Magnetization steps of spins 1/2 on a ring of 14

All 14 sites have spin s = 1/2. H = Σ J Sᵢ·Sⱼ over 14 bonds:
J = 1 on 1–2, 1–14, 2–3, 3–4, 4–5, 5–6, 6–7, 7–8, 8–9, 9–10, 10–11, 11–12, 12–13, 13–14
Bound the lowest energy E(S) of each total spin. With M the total Sᶻ, which M are provably the ground state's in H − hM?

Bounds on E(S) are rounded outwards (lower ones down, upper ones up). Gaps, steps and percentages come from the printed numbers.

The polarized state has E(7) = 14×0.25 = 3.5. A magnon Σ uᵢS⁻ᵢ lowers this by ε if εuᵢ = Σⱼ J sⱼ(uᵢ − uⱼ). Here Σⱼ J sⱼ is 1 on every site, which leads to ε(ε − 2)(ε³ − (5/2)ε² + (3/2)ε − 1/8)²(ε³ − (7/2)ε² + (7/2)ε − 7/8)² = 0. The largest ε is 2. Magnons are bosons whose hard cores and SᶻSᶻ repulsion (J > 0) only raise the energy, so E(7 − k) ≥ 3.5 − 2k, and ε is the saturation field. A mode with this ε has u = 1 on {1,3,5,7,9,11,13} and −1 on {2,4,6,8,10,12,14}.

For S = 2, split H − 2M into solvable pieces and their symmetry images, whose minima add up to a lower bound. S(A) sums the spins on the sites A, and a ⊗ b → c gives the sizes of two spins and of their sum. M′ is a piece's own M:
  S₁·S₂ − M′ is least at 1/2 ⊗ 1/2 → 0: −0.75 − 1×0 = −0.75 [14 images]
The pieces' fields total 2×1 = 2 on every site. The sum is −14×0.75 = −10.5, so at M = S, E(S) ≥ −10.5 + 2S.

A moment bound minimizes ⟨H⟩ requiring only ⟨O†O⟩ ≥ 0 for spin polynomials O of a given degree (at degree 3, scalars and vectors on connected sites), and that S² acts as S(S+1) in the moments used. From degree 2 it also uses two facts about a sector's lowest state: ⟨[H, Sᵢ·Sⱼ×Sₖ]⟩ = 0, and ⟨[O, [H, O]]⟩ ≥ 0 for O = Σ c Sᵢ·Sⱼ. At S = 2 the sizes are 7 (<0.1 s), 145 (0.2 s) and 197 (0.2 s) moments. Certified bounds on E(S), with the pieces retuned for each S:
S | multiplets | magnons ≥ | pieces ≥ | degree 1 ≥ | degree 2 ≥ | degree 3 ≥ | trial ≤
6 | 13 | 1.500 | 1.500 | −4.501 | 1.499 | 1.499 | 1.500
5 | 77 | −0.500 | −0.500 | −6.215 | −0.591 | −0.491 | −0.441
4 | 273 | −2.500 | −2.500 | −7.643 | −2.430 | −2.339 | −2.252
3 | 637 | −4.500 | −4.500 | −8.786 | −4.042 | −3.936 | −3.843
2 | 1001 | −6.500 | −6.500 | −9.643 | −5.297 | −5.191 | −5.113
1 | 1001 | −8.500 | −7.000 | −10.215 | −6.027 | −5.982 | −5.956
0 | 429 | −10.500 | −7.000 | −10.501 | −6.267 | −6.264 | −6.263

Relative to the spectrum's width, about 3.5 + 6.263 = 9.763, the worst gaps to the trial energies are 43% for magnons (at S = 0), 14% for pieces (at S = 2), 61% for degree 1 (at S = 6), 2.0% for degree 2 (at S = 3) and 0.95% for degree 3 (at S = 3).

M = S is lowest wherever its trial energy − hS is below the lower bound − hS′ of every other spin S′. That proves these steps below saturation:
  M = 0 between h = 0 and −5.982 + 6.263 = 0.281
  M = 1 between h = −5.956 + 6.264 = 0.308 and −5.191 + 5.956 = 0.765
  M = 2 between h = −5.113 + 5.982 = 0.869 and −3.936 + 5.113 = 1.177
  M = 3 between h = −3.843 + 5.191 = 1.348 and −2.339 + 3.843 = 1.504
  M = 4 between h = −2.252 + 3.936 = 1.684 and −0.491 + 2.252 = 1.761
  M = 5 between h = −0.441 + 2.339 = 1.898 and 1.5 + 0.441 = 1.941
  M = 6 between h = 1.5 + 0.491 = 1.991 and 3.5 − 1.5 = 2
The widest of these, at 1/7 of the full M, spans 23% of the saturation field. The graph is bipartite, so Lieb–Mattis gives S = 0 at h = 0 without any numerics.